Density-matrix bounds for phosphorane (PH₅) as its P–H1 and P–H2 and P–H4 bonds stretch, (10e, 9o)

The model geometry is D3h, with these bond lengths in Å: P–H1, P–H2, P–H4 1.43; P–H3, P–H5 1.49. From there P–H1, P–H2 and P–H4 are set to r = 1.2, 1.43, 1.7, 2.1, 2.4, 2.9 and 3.6 Å, the pieces moving rigidly. At each point H is the Coulomb Hamiltonian of 10 electrons in the 9 natural orbitals of a ¹A₁ CASSCF/cc-pVDZ solution, with 5 inner orbitals (3 a₁, 1 b₁, 1 b₂) kept full. This finite model is defined by its integrals in double precision, and its lower bounds say nothing about the continuum.

Orbitals at 1.43 Å (C2v labels; main atomic weights):
1 (a₁): σ(P–H); P 3s 56%, H3/H5 1s 22%
2 (b₁): σ(P–H3, P–H5); P 3p 55%, H3/H5 1s 44%
3 (a₁): σ(P–H1); P 3p 48%, H1 1s 33%
4 (b₂): σ(P–H2, P–H4); H2/H4 1s 50%, P 3p 48%
5 (a₁): nonbonding; H3/H5 1s 54%, H1/H2/H4 1s 40%
6 (a₁): σ*(P–H); H1/H2/H4 1s 40%, P 3s 38%
7 (b₁): σ*(P–H3, P–H5); H3/H5 1s 55%, P 3p 44%
8 (a₁): σ*(P–H1); P 3p 48%, H1 1s 33%
9 (b₂): σ*(P–H2, P–H4); H2/H4 1s 49%, P 3p 48%

E(r) is H's lowest singlet eigenvalue, in millihartree (mEh) from −343.522 hartree. The correlation energy will mean its depth below the restricted Hartree–Fock solution of H that is reached from Φ, the closed-shell determinant of these orbitals with most weight in that state. How do the lower bounds hold up along this path, and do MP2 or coupled cluster fall below them?

Energy bounds are rounded outwards (lower ones down, upper ones up), and MP2, CCSD and CCSD(T) energies towards E. The bounds' gaps, and the percentages that follow, come from the printed numbers.

⟨H⟩ is linear in the one- and two-electron density matrices (the moments), so its minimum under conditions that every state obeys is a lower bound, here certified in interval arithmetic. The minimizing moments are called the optimum. With annihilators a, occupations n = a†a and their total N, ⟨B†B⟩ ≥ 0 for any linear combination B of monomials aa (D), a†a† (Q) or a†a (G). For aaa (T1) or a†aa (T2), the three-electron terms cancel in ⟨B†B + BB†⟩ ≥ 0. The moments are spin-invariant, and obey the sum rules ⟨X(N − 10)⟩ = ⟨XS_z⟩ = 0 for X = 1 or a†a.

Full CI gives the trial state Ψ (¹A₁), which is numerically exact, so the gaps below are the lower bounds' own slack.
r | natural occupations | weight of Φ | correlation energy | E ≤
1.2 Å | 1.99 1.99 1.99 1.99 1.98 0.02 0.02 0.01 0.01 | 0.97 | 52.2 | 31.241
1.43 Å | 1.99 1.99 1.98 1.98 1.97 0.03 0.02 0.02 0.02 | 0.95 | 66.8 | −67.190
1.7 Å | 1.99 1.98 1.96 1.96 1.94 0.07 0.05 0.05 0.02 | 0.91 | 91.1 | −31.385
2.1 Å | 1.99 1.98 1.89 1.89 1.83 0.15 0.13 0.13 0.02 | 0.80 | 139 | 80.323
2.4 Å | 1.99 1.97 1.78 1.78 1.68 0.26 0.26 0.25 0.02 | 0.65 | 190 | 151.988
2.9 Å | 1.99 1.97 1.48 1.48 1.35 0.58 0.56 0.56 0.02 | 0.34 | 306 | 217.262
3.6 Å | 2.00 1.98 1.15 1.15 1.08 0.92 0.85 0.85 0.02 | 0.11 | 453 | 235.777

Lower bounds, with each gap as a share of the correlation energy:
r | DQ | DQG | DQG+T1 | DQG+T1+T2
1.2 Å | −62.0 (179%) | 15.68 (30%) | 27.01 (8.1%) | 31.101 (0.27%)
1.43 Å | −182.5 (173%) | −82.86 (23%) | −71.32 (6.2%) | −67.376 (0.28%)
1.7 Å | −190.6 (175%) | −52.7 (23%) | −38.16 (7.4%) | −31.767 (0.42%)
2.1 Å | −271 (253%) | 51.7 (21%) | 69.65 (7.7%) | 79.340 (0.71%)
2.4 Å | −377 (278%) | 120.1 (17%) | 138.52 (7.1%) | 150.345 (0.86%)
2.9 Å | −469 (224%) | 186.8 (10%) | 203.19 (4.6%) | 215.370 (0.62%)
3.6 Å | −538 (171%) | 218.28 (3.9%) | 228.49 (1.6%) | 235.293 (0.11%)
mean seconds | 0.2 | 0.3 | 0.7 | 5.4

Next is the DQG optimum, uncertified. An eigenvalue is the least value of a condition's mean square over B with coefficients of norm 1 (– if above −10⁻⁵). At 2.9 Å and 3.6 Å another singlet is so close that the optimum may resemble a mixture of states.
r | DQG gap | largest difference from Ψ's occupations | T1 eigenvalue | T2 eigenvalue | gap closed by T1
1.2 Å | 15.561 | 0.0074 | −0.0079 | −0.010 | 73%
1.43 Å | 15.67 | 0.0076 | −0.0088 | −0.012 | 74%
1.7 Å | 21.315 | 0.024 | −0.013 | −0.020 | 68%
2.1 Å | 28.623 | 0.049 | −0.025 | −0.043 | 63%
2.4 Å | 31.888 | 0.058 | −0.039 | −0.062 | 58%
2.9 Å | 30.462 | 0.067 | −0.064 | −0.11 | 54%
3.6 Å | 17.497 | 0.12 | −0.095 | −0.16 | 58%

At 1.43 Å, Ψ has the leading weights |222220000⟩ 0.952, |212211100⟩ 0.0044, |221211010⟩ 0.0036 (digits are occupations of that point's natural orbitals, in order). The DQG optimum violates T1, for example on orbitals 2 [σ(P–H3, P–H5)], 5 [nonbonding] and 7 [σ*(P–H3, P–H5)]. For B = a₇↑a₅↑a₂↑ (braces are anticommutators), {B†, B} = n₂↑n₅↑n₇↑ + (1−n₂↑)(1−n₅↑)(1−n₇↑) = 1 − n₂↑ − n₅↑ − n₇↑ + n₂↑n₅↑ + n₂↑n₇↑ + n₅↑n₇↑ has the mean 0.001 in Ψ, but −0.003 in that optimum. Alone, this inequality gives E ≥ −82.46, closing 2.6% of the gap.

That optimum also violates T2, for example on orbitals 2 [σ(P–H3, P–H5)], 5 [nonbonding], 6 [σ*(P–H)] and 7 [σ*(P–H3, P–H5)]. Take B₁ = a†₆↓a₇↑a₂↑ and B₂ = a†₇↓a₇↑a₅↑.
rounded mean of | Ψ | DQG
{B₁†, B₁} = n₂↑(1−n₆↓)n₇↑ + (1−n₂↑)n₆↓(1−n₇↑) = n₆↓ − n₂↑n₆↓ + n₂↑n₇↑ − n₆↓n₇↑ | 0.0049 | 0.0005
{B₂†, B₂} = n₅↑n₇↑(1−n₇↓) + (1−n₅↑)(1−n₇↑)n₇↓ | 0.0038 | 0.0003
{B₁†, B₂} = −[n₇↑ + (1−n₇↑)]a†₂↑a†₇↓a₆↓a₅↑ = −a†₂↑a†₇↓a₆↓a₅↑ | −0.0031 | −0.0027
In the last column the cross term's size exceeds the Cauchy–Schwarz limit √(0.0005×0.0003) = 0.0004. For B = B₁ + B₂, ⟨B†B + BB†⟩ = 0.0005 + 0.0003 − 2×0.0027 = −0.0046, against 0.0025 in Ψ. Alone, this 2×2 block gives E ≥ −82.54, closing 2.0% of the gap.

At 2.4 Å, where the DQG gap is largest in mEh, Ψ has the leading weights |222220000⟩ 0.654, |221211010⟩ 0.048, |222110110⟩ 0.048. The DQG optimum violates T1, for example on orbitals 2 [σ(P–H3, P–H5)], 8 [σ*(P–H)] and 9 [σ*(P–H3, P–H5)]. For B = a₉↑a₈↑a₂↑, {B†, B} = n₂↑n₈↑n₉↑ + (1−n₂↑)(1−n₈↑)(1−n₉↑) = 1 − n₂↑ − n₈↑ − n₉↑ + n₂↑n₈↑ + n₂↑n₉↑ + n₈↑n₉↑ has the mean 0.001 in Ψ, but −0.008 in that optimum. Alone, this inequality gives E ≥ 121.1, closing 3.1% of the gap.

That optimum also violates T2, for example on orbitals 8 [σ*(P–H)] and 9 [σ*(P–H3, P–H5)]. For B = a†₉↓a₉↑a₈↑, {B†, B} = n₈↑n₉↑(1−n₉↓) + (1−n₈↑)(1−n₉↑)n₉↓ = n₉↓ + n₈↑n₉↑ − n₈↑n₉↓ − n₉↑n₉↓ has the mean 0.003 in Ψ, but −0.006 in that optimum. Alone, this inequality gives E ≥ 120.8, closing 2.2% of the gap.

At 3.6 Å, Ψ has the leading weights |222220000⟩ 0.112, |221211100⟩ 0.098, |222111010⟩ 0.098. The DQG optimum violates T1, for example on orbitals 3 [σ(P–H1)], 4 [σ(P–H2, P–H4)], 6 [σ*(P–H)], 7 [σ*(P–H1)] and 8 [σ*(P–H2, P–H4)]. Take B₁ = a₈↑a₆↑a₄↑ and B₂ = a₇↑a₆↑a₃↑.
rounded mean of | Ψ | DQG
{B₁†, B₁} = n₄↑n₆↑n₈↑ + (1−n₄↑)(1−n₆↑)(1−n₈↑) = 1 − n₄↑ − n₆↑ − n₈↑ + n₄↑n₆↑ + n₄↑n₈↑ + n₆↑n₈↑ | 0.052 | 0.010
{B₂†, B₂} = n₃↑n₆↑n₇↑ + (1−n₃↑)(1−n₆↑)(1−n₇↑) | 0.052 | 0.010
{B₁†, B₂} = [n₆↑ + (1−n₆↑)]a†₄↑a†₈↑a₇↑a₃↑ = a†₄↑a†₈↑a₇↑a₃↑ | 0.002 | 0.029
In the last column the cross term's size exceeds the Cauchy–Schwarz limit √(0.010×0.010) = 0.010. For B = B₁ − B₂, ⟨B†B + BB†⟩ = 0.010 + 0.010 − 2×0.029 = −0.038, against 0.100 in Ψ. Alone, this 2×2 block gives E ≥ 218.30, closing 0.1% of the gap.

MP2, CCSD (iterated from the CISD amplitudes) and CCSD(T) are floating-point values for the same H, on the restricted Hartree–Fock solution that Φ relaxes to. A value below a lower bound is marked with the first rung that shows it. Unmarked values lie above E.
r | HOMO–LUMO gap (hartree) | MP2 | CCSD | CCSD(T)
1.2 Å | 0.87 | 46.7 | 31.60 | 31.346
1.43 Å | 0.73 | −45.5 | −66.64 | −67.019
1.7 Å | 0.57 | 1.9 | −30.22 | −31.01
2.1 Å | 0.43 | 139.2 | 83.7 | 81.39
2.4 Å | 0.34 | 238.3 | 159.0 | 153.35
2.9 Å | 0.22 | 361.7 | 202.0 < DQG+T1 | 147.6 < DQG
3.6 Å | 0.13 | 410.4 | 304.7 | 200.9 < DQG
CCSD is below this H's exact energy at 2.9 Å, by at least 215.370 − 202.0 = 13.37 mEh (4.4% of the correlation energy). CCSD(T) is below this H's exact energy at 2.9 Å and 3.6 Å, at 2.9 Å by at least 215.370 − 147.6 = 67.77 mEh (22% of the correlation energy).

One point's lower bound and another's upper bound enclose E(3.6 Å) − E(1.43 Å), which the trial energies put at 302.967.
conditions | at least | at most | width over that
DQG | 218.28 − (−67.190) = 285.47 | 235.777 − (−82.86) = 318.637 | 11%
DQG+T1 | 228.49 − (−67.190) = 295.68 | 235.777 − (−71.32) = 307.097 | 3.8%
DQG+T1+T2 | 235.293 − (−67.190) = 302.483 | 235.777 − (−67.376) = 303.153 | 0.22%
DQG proves that 1.43 Å is the lowest of these points in this orbital space, whereas DQ cannot rule out 1.7 Å, 2.1 Å, 2.4 Å, 2.9 Å or 3.6 Å.